Which operators carry a lower bound: one C=S bond of the molecule CC(=S)C(=O)F

The molecule C₃H₃FOS (SMILES CC(=S)C(=O)F, with its heavy atoms numbered from the left). Bond lengths in Å: C2–S 1.63. We keep 4 electrons in 4 localized RHF/6-31G orbitals, and freeze the other 50. Filled in the mean field: 1 = σ(C2–S), 2 = π(C2–S). Empty: 3 = π*(C2–S), 4 = σ*(C2–S).

Let a_p and b_p remove an up and a down electron from orbital p, and E_pq = a_p†a_q + b_p†b_q. Then H = Σ h_pq E_pq + ½ Σ (pq|rs) (E_pq E_rs − δ_qr E_ps) is defined by these rounded integrals, with h_pq = h_qp and (pq|rs) = (qp|rs) = (rs|pq). Any others are set to zero. That can drop small repulsion integrals, apart from their mean field, which we add to h. With that and the rounding, this H is only a model of the active space. Energies are in millihartree.
h11 = −2411, h22 = −1685, h33 = −1480, h44 = −1366, h14 = −95, h23 = −98
(11|11) = 665, (11|22) = 441, (11|33) = 455, (11|44) = 558, (22|22) = 392, (22|33) = 401, (22|44) = 411, (33|33) = 447, (33|44) = 435, (44|44) = 520
(12|12) = 46, (13|13) = 23, (14|14) = 128, (23|23) = 124, (24|24) = 21, (34|34) = 30
(11|14) = 65, (11|23) = 50, (22|14) = 14, (22|23) = 11, (33|14) = 58, (33|23) = 61, (44|14) = 45, (44|23) = 28
(12|13) = 14, (12|24) = −2, (12|34) = 33, (13|24) = 19, (13|34) = 13, (14|23) = 96, (24|34) = 2

E₀ is the lowest energy of this finite-basis H for N↑ = 2 up and N↓ = 2 down electrons. Write u_p = a_p†a_p and d_p = b_p†b_p for the occupations. ⟨H⟩ is linear in the moments, the expectation values of normal-ordered products, which make up the reduced density matrices (RDMs). As H is real, we can take the state to be real, so that a product and its adjoint have the same moment. We also average every state over exchanging up and down, so that ⟨d1⟩ = ⟨u1⟩ and so on. Minimizing ⟨H⟩ over all values of the moments that meet a chosen set of necessary conditions is a semidefinite program, and gives a lower bound (the variational 2-RDM method, or bootstrap).

The N-representability conditions that we impose are:
- Sum rules: ⟨(N↑ − 2)X⟩ = ⟨(N↓ − 2)X⟩ = 0, where X is 1, a_p†a_q or b_p†b_q.
- The square O†O has ⟨O†O⟩ ≥ 0 for every real combination O of the operators in a chosen basis, so that their moment matrix ⟨A†B⟩ is positive semidefinite. It has a block for each way of changing N↑ and N↓, up to exchanging them: a†a (with b†b and 1), a†b, aa, ba, a†a†, a†b†, a and a†. Complete blocks give the P (pair), Q (hole pair) and G (particle–hole) conditions.

For a cubic operator O, the three-body terms cancel in the anticommutator {O†, O} = O†O + OO†, which we take as its square. So ⟨{O†, O}⟩ ≥ 0 is one more condition on the same moments (Erdahl). Cubic operators in the basis get blocks of their own, with entries ⟨{A†, B}⟩. The blocks are a†aa (with b†ba) and b†aa, which if complete give the T2 condition, and aaa and baa, which give T1.

This H is small enough to diagonalize, so we do that first. To make a trial state, we take the main kets of the exact lowest state, and optimize and round their amplitudes. This trial state, which we don't normalize, gives an upper bound. In its kets, pq creates the singlet pair a_p†b_q† + a_q†b_p†, and pp creates a_p†b_p†.
ψ = 1000|11 22⟩ − 190|11 33⟩ − 61|22 44⟩ − 35|14 23⟩ + 33|11 23⟩ + 25|12 34⟩ + 20|33 44⟩ − 17|11 44⟩ − 13|22 33⟩ − 8|14 22⟩ + 7|14 33⟩
Its energy is U ≈ −5512.999, and its correlation energy, counted from its first ket, is 50. The orbitals hold 1.98, 1.92, 0.08 and 0.02 electrons. By the gap we mean U minus the lower bound, and by a gain or loss a rise or fall of the lower bound. We also use E₀ to judge our progress and decide when to stop.

With every linear and quadratic operator in the basis the gap is 1.412, and we keep those throughout. We start with all 140 cubic operators as well. The bound is then −5513.035, and the gap is 0.036. The question is which of our operators the bound needs, if we let the gap grow to a limit of about 0.80. Choices are made before rounding, and ties or very near ties are broken arbitrarily. Gains, losses and computed bounds follow from the rounded gaps, so a very small gain or loss shows as zero. Moments, matrix entries, weights and other diagnostics are each rounded from unrounded values, so they can disagree in the last digits, or show as zero when small. Numbers are computed in floating point unless they are called proved. Proved bounds are rounded outwards, and the windows between them come from the printed numbers, as do percentages. By the minimizer we mean the optimal moments, taken near their analytic centre if they aren't unique.

block | operators | gap without it | gap with no other cubic block
a†aa | 88 | 0.396 | 0.036
b†aa | 24 | 0.036 | 0.396
aaa | 4 | 0.036 | 1.412
baa | 24 | 0.036 | 0.396

To make the search smaller, we first try removing each whole block, largest first, and do so unless the total loss would be too great. That removes blocks b†aa, aaa and baa, which leaves a gap of 0.036. We then try removing each operator in turn, and drop a1†a3a2, a2†a4a1, a4†a3a2, u4a3, b1†b3a1, b1†b4a1, b1†b2a4, d2a2, b2†b3a2, b3†b1a3, b4†b3a2, b4†b2a3, b4†b3a3, b4†b1a4 and b4†b3a4, which add little. That leaves a gap of 0.039. From here we remove one operator at a time. Removing an operator is like adding an infinite ε to its diagonal entry in the moment matrix. As ε grows, the bound falls at the rate Z, the operator's diagonal entry in the certificate's Gram matrix. But Z shrinks as other operators take over, at first over the range r = −Z/(dZ/dε). So Zr is a rough guide to the loss. It is usually too low, and far too low if the others can't take over fully. One extra solve gives Z and r for every operator, from the interior-point solver's Hessian on the central path at a barrier weight of gap/200. The first time, we try every removal by solving again. After that we try the four with the least Zr, five at random, and those that lost least when last tried. We take the one that loses least, and the tables show it with a random sample of the others that we tried.

Next we remove these, with the gap after each: b1†b4a2 → 0.040; b1†b2a1 → 0.041; b2†b4a2 → 0.042; a1†a4a2 → 0.043; u1a3 → 0.044; a3†a4a1 → 0.046.

With 67 operators left, the gap is 0.046. We try 16 removals, and show 5.
operator | Z | r | Zr | loss
d1a2 | 18 | 0.000070 | 0.001 | 0.002
b1†b3a3 | 0.64 | 0.025 | 0.016 | 0.029
d3a4 | 759 | 0.000074 | 0.056 | 0.046
b4†b1a1 | 4.8 | 0.0084 | 0.040 | 0.041
d4a2 | 27 | 0.000076 | 0.002 | 0.004
We remove d1a2, which takes two electrons from σ(C2–S) and π(C2–S) and puts one into σ(C2–S).

Next we remove these, with the gap after each: b3†b4a2 → 0.051; b3†b1a2 → 0.054; b1†b3a2 → 0.058.

With 63 operators left, the gap is 0.058. We try 13 removals, and show 5.
operator | Z | r | Zr | loss
a4†a2a1 | 0.079 | 0.044 | 0.003 | 0.006
a4†a3a1 | 6.6 | 0.00071 | 0.005 | 0.006
b1†b2a3 | 3.2 | 0.00044 | 0.001 | 0.002
d2a3 | 5.2 | 0.00068 | 0.004 | 0.005
b4†b3a1 | 3.8 | 0.00077 | 0.003 | 0.009
We remove b1†b2a3, which takes two electrons from π(C2–S) and π*(C2–S) and puts one into σ(C2–S). That makes u2a1 matter more: its loss rises from 0.073 to 0.128.

With 62 operators left, the gap is 0.060. We try 11 removals, and show 8.
operator | Z | r | Zr | loss
b1†b2a2 | 9.0 | 0.00032 | 0.003 | 0.027
b1†b3a4 | 0.095 | 0.050 | 0.005 | 0.004
b2†b4a1 | 57 | 0.00010 | 0.006 | 0.009
d2a3 | 4.6 | 0.00068 | 0.003 | 0.005
b2†b3a3 | 10 | 0.012 | 0.12 | 0.045
d3a2 | 22 | 0.00012 | 0.003 | 0.005
b3†b1a4 | 35 | 0.000076 | 0.003 | 0.011
b4†b3a1 | 3.7 | 0.00068 | 0.003 | 0.008
We remove b1†b3a4, which takes two electrons from π*(C2–S) and σ*(C2–S) and puts one into σ(C2–S).

Next we remove these, with the gap after each: d2a3 → 0.066; a4†a3a1 → 0.069; b3†b4a4 → 0.072; b3†b1a1 → 0.075; a2†a3a1 → 0.079; b2†b4a1 → 0.091; b4†b1a3 → 0.105; a4†a2a1 → 0.132.

With 53 operators left, the gap is 0.132. We try 8 removals, and show 6.
operator | Z | r | Zr | loss
u1a4 | 275 | 0.00020 | 0.055 | 0.071
a3†a2a1 | 2.7 | 0.037 | 0.10 | 0.089
b1†b2a2 | 16 | 0.00081 | 0.013 | 0.032
d2a1 | 120 | 0.00094 | 0.11 | 0.090
b2†b1a2 | 9.2 | 0.00048 | 0.004 | 0.037
d3a2 | 12 | 0.00053 | 0.006 | 0.015
We remove d3a2, which takes two electrons from π(C2–S) and π*(C2–S) and puts one into π*(C2–S).

Next we remove these, with the gap after each: d4a3 → 0.172; d1a3 → 0.177; b4†b1a2 → 0.185; d4a1 → 0.208.

With 48 operators left, the gap is 0.208. We try 9 removals, and show 6.
operator | Z | r | Zr | loss
u4a2 | 16 | 0.0034 | 0.054 | 0.055
b2†b1a2 | 14 | 0.00045 | 0.006 | 0.028
b3†b2a2 | 0.16 | 0.081 | 0.013 | 0.027
b3†b4a3 | 23 | 0.00014 | 0.003 | 0.019
b3†b2a4 | 38 | 0.00077 | 0.029 | 0.059
d4a4 | 288 | 0.00018 | 0.052 | 0.067
We remove b3†b4a3, which takes two electrons from π*(C2–S) and σ*(C2–S) and puts one into π*(C2–S).

Next we remove these, with the gap after each: b2†b1a4 → 0.244; b2†b4a4 → 0.251; b4†b2a1 → 0.270; b2†b1a1 → 0.292; d3a1 → 0.309.

With 42 operators left, the gap is 0.309. We try 11 removals, and show 5.
operator | Z | r | Zr | loss
d1a1 | 85 | 0.0032 | 0.27 | 0.163
b1†b2a2 | 13 | 0.00079 | 0.010 | 0.027
b3†b2a2 | 0.13 | 0.063 | 0.008 | 0.014
b4†b3a1 | 3.7 | 0.0041 | 0.015 | 0.035
d4a2 | 18 | 0.0021 | 0.038 | 0.059
We remove b3†b2a2, which takes two electrons from π(C2–S) and puts one into π*(C2–S).

With 41 operators left, the gap is 0.323. We try 10 removals, and show 7.
operator | Z | r | Zr | loss
a1†a4a3 | 0.18 | 0.13 | 0.023 | 0.039
b1†b3a3 | 0.63 | 0.026 | 0.016 | 0.041
b1†b4a3 | 0.33 | 0.052 | 0.017 | 0.032
d2a1 | 11 | 0.00051 | 0.006 | 0.009
d3a3 | 1.0 | 0.017 | 0.017 | 0.035
b4†b2a2 | 0.12 | 0.38 | 0.046 | 0.051
b4†b2a4 | 15 | 0.0011 | 0.017 | 0.025
We remove d2a1, which takes two electrons from σ(C2–S) and π(C2–S) and puts one into π(C2–S).

Next we remove these, with the gap after each: b4†b3a1 → 0.348; b4†b2a4 → 0.353; d3a3 → 0.367; b1†b4a3 → 0.378.

With 36 operators left, the gap is 0.378. We try 9 removals, and show 6.
operator | Z | r | Zr | loss
u1a2 | 0.0091 | 0.34 | 0.003 | 0.003
a1†a4a3 | 0.010 | 0.31 | 0.003 | 0.003
u2a1 | 90 | 0.0044 | 0.40 | 0.308
u3a2 | 4.7 | 0.0010 | 0.005 | 0.007
b1†b4a4 | 5.6 | 0.077 | 0.43 | 0.232
b2†b3a3 | 0.16 | 0.028 | 0.004 | 0.007
We remove a1†a4a3, which takes two electrons from π*(C2–S) and σ*(C2–S) and puts one into σ(C2–S).

With 35 operators left, the gap is 0.381. We try 9 removals, and show 7.
operator | Z | r | Zr | loss
u1a2 | 0.0061 | 0.41 | 0.003 | 0.002
u2a3 | 0.010 | 0.44 | 0.004 | 0.007
u3a2 | 2.8 | 0.0013 | 0.004 | 0.005
b2†b3a3 | 0.10 | 0.035 | 0.004 | 0.004
b2†b4a3 | 0.46 | 0.22 | 0.10 | 0.127
d3a4 | 620 | 0.00027 | 0.17 | 0.192
b4†b2a2 | 0.16 | 0.40 | 0.064 | 0.055
We remove u1a2, which takes two electrons from σ(C2–S) and π(C2–S) and puts one into σ(C2–S).

Next we remove these, with the gap after each: b2†b3a3 → 0.385; u3a2 → 0.386.

With 32 operators left, the gap is 0.386. We try 8 removals, and show 7.
operator | Z | r | Zr | loss
u1a4 | 182 | 0.00020 | 0.036 | 0.074
u2a3 | 0.0060 | 0.54 | 0.003 | 0.003
b1†b2a2 | 10 | 0.00066 | 0.007 | 0.013
b1†b3a3 | 0.53 | 0.022 | 0.012 | 0.024
b2†b4a3 | 0.46 | 0.22 | 0.10 | 0.128
b3†b4a1 | 84 | 0.0039 | 0.33 | 0.128
b3†b1a4 | 261 | 0.0019 | 0.50 | 0.128
We remove u2a3, which takes two electrons from π(C2–S) and π*(C2–S) and puts one into π(C2–S).

Next we remove these, with the gap after each: b1†b2a2 → 0.403; b3†b2a3 → 0.445.

With 29 operators left, the gap is 0.445. We try 9 removals, and show 7.
operator | Z | r | Zr | loss
a3†a4a2 | 207 | 0.0031 | 0.64 | 0.354
u4a1 | 91 | 0.00065 | 0.059 | 0.092
u4a2 | 10 | 0.0043 | 0.043 | 0.076
b2†b1a2 | 20 | 0.0016 | 0.032 | 0.051
b2†b3a4 | 11 | 0.048 | 0.53 | 0.340
b3†b2a4 | 62 | 0.0052 | 0.32 | 0.316
b4†b1a1 | 2.0 | 0.085 | 0.17 | 0.222
We remove b2†b1a2, which takes two electrons from σ(C2–S) and π(C2–S) and puts one into π(C2–S).

Next we remove these, with the gap after each: u4a1 → 0.539; d4a2 → 0.619; u4a2 → 0.634; b3†b4a1 → 0.639; b3†b1a4 → 0.639.

With 23 operators left, the gap is 0.639. We try 9 removals, and show 7.
operator | Z | r | Zr | loss
u1a4 | 288 | 0.00027 | 0.078 | 0.141
u2a4 | 647 | 0.0012 | 0.78 | 0.197
a3†a2a1 | 1.7 | 0.039 | 0.066 | 0.115
d1a1 | 84 | 0.0042 | 0.35 | 0.402
b2†b4a3 | 0.15 | 0.49 | 0.074 | 0.137
b3†b2a1 | 1.2 | 0.061 | 0.073 | 0.168
b4†b2a2 | 0.21 | 1.2 | 0.25 | 0.197
We remove a3†a2a1, which takes two electrons from σ(C2–S) and π(C2–S) and puts one into π*(C2–S).

Every removal that we try now would take the gap past our limit, so we stop. A check of all the removals shows that the cheapest, of b3†b2a1, would raise it to 0.860. We end with these 22 cubic operators, for which the bound is −5513.753 and the gap is 0.754:
Block a†aa: u1a4, u2a1, u2a4, a2†a4a3, u3a1, a3†a4a2, u3a4, d1a1, b1†b3a3, d1a4, b1†b4a4, b2†b3a1, b2†b1a3, b2†b4a3, d2a4, b2†b3a4, b3†b2a1, b3†b2a4, d3a4, b4†b1a1, b4†b2a2, d4a4

Losses don't add. Two operators that can stand in for each other lose more together than the sum, and two that need each other lose less. We try a random 40 of the 231 pairs that share an orbital or a block. These are the three that lose most relative to the sum, the two that lose least, and two more at random:
A | B | without A | without B | without both
u1a4 | b3†b2a4 | 0.117 | 0.272 | 0.482
a2†a4a3 | u3a4 | 0.335 | 0.126 | 0.475
u3a1 | b1†b4a4 | 0.425 | 0.431 | 0.432
u3a4 | b2†b4a3 | 0.126 | 0.159 | 0.296
d1a1 | b2†b3a4 | 0.404 | 0.433 | 0.433
b1†b3a3 | d3a4 | 0.129 | 0.150 | 0.250
b3†b2a4 | d4a4 | 0.272 | 0.124 | 0.467

For comparison, a greedy search upwards from no cubic operators picks these, with the gap after each: b1†a4a1, b1†a3a2 and b2†a4a2 → 1.238; b3†a4a2 and b3†a4a3 → 0.920; b2†a2a1 → 0.772; b2†a3a1 and b3†a2a1 → 0.553; b2†a4a3 → 0.474; b4†a4a1 → 0.445; b4†a3a2 → 0.420; b3†a3a1 → 0.416; b4a3a1 and b1a4a3 → 0.415; b3a4a1 → 0.407. It takes three more steps, to a gap of 0.396 with 22 operators added in all, but we undo them because they gain less per operator than this search's threshold for a last step, about 1.4% of the gap. The operators left by pruning had no such threshold to meet, so the comparison isn't on equal terms.

The dual solution is a certificate: it writes ⟨H⟩ as the bound plus nonnegative terms, such as weighted squares. A term's slack is its value in ψ, so the slacks add up to the gap and show where the bound, or ψ, falls short. In a tight certificate, an operator's square can therefore have a large weight only if the operator nearly annihilates ψ. A certificate's split into squares isn't unique, so squares that we quote in different places can come from different splits.

The sum-of-squares certificate for the conditions that we chose, rounded to rational numbers and verified in exact arithmetic, proves E₀ ≥ −5513.753. These are some of its main squares:
weight | operator | slack
511 | a1†a4 + 0.34 b1†b4 + 0.24 b2†b3 + 0.22 a2†a3 + … | 0.16
452 | b1†b4 + 0.19 a2†a3 + 0.16 b2†b3 + 0.1 + … | 0.10
82 | a2†b3 + 0.47 a1†b4 + 0.22 a2†b2 − 0.19 a3†b2 + … | 0.02
682 | u2a4 + 0.96 u3a4 − 0.81 d1a4 − 0.79 d2a4 + … | 0.04
253 | a3†a4a2 + 0.99 u3a1 − 0.59 d1a1 + 0.57 u2a1 + … | 0.11
27 | d3a4 − 0.98 d1a4 − 0.93 u3a4 + 0.93 u1a4 + … | 0.08
To see why u2a4 and d1a4 go together, note that (u2a4)†|11 22⟩ = (d1a4)†|11 22⟩. So this ket of ψ is annihilated by the adjoint of u2a4 − d1a4. Its square averages to 0.042 in ψ, against 1.0 for u2a4 alone.
Note that u2a1|11 22⟩ = d1a1|11 22⟩. So this ket of ψ is annihilated by u2a1 − d1a1. Its square averages to 0.042 in ψ, against 1.0 for u2a1 alone.
Note that (d1a4)†|11 22⟩ = (u1a4)†|11 22⟩. So this ket of ψ is annihilated by the adjoint of d1a4 − u1a4. Its square averages to 0.011 in ψ, against 1.0 for d1a4 alone.

With the trial state, we have proved −5513.753 ≤ E₀ ≤ −5512.998, a window of 0.755, or 1.5% of ψ's correlation energy. Our earlier diagonalization gave E₀ ≈ −5513.021, so the lower bound is off by 0.732 and the upper by 0.023.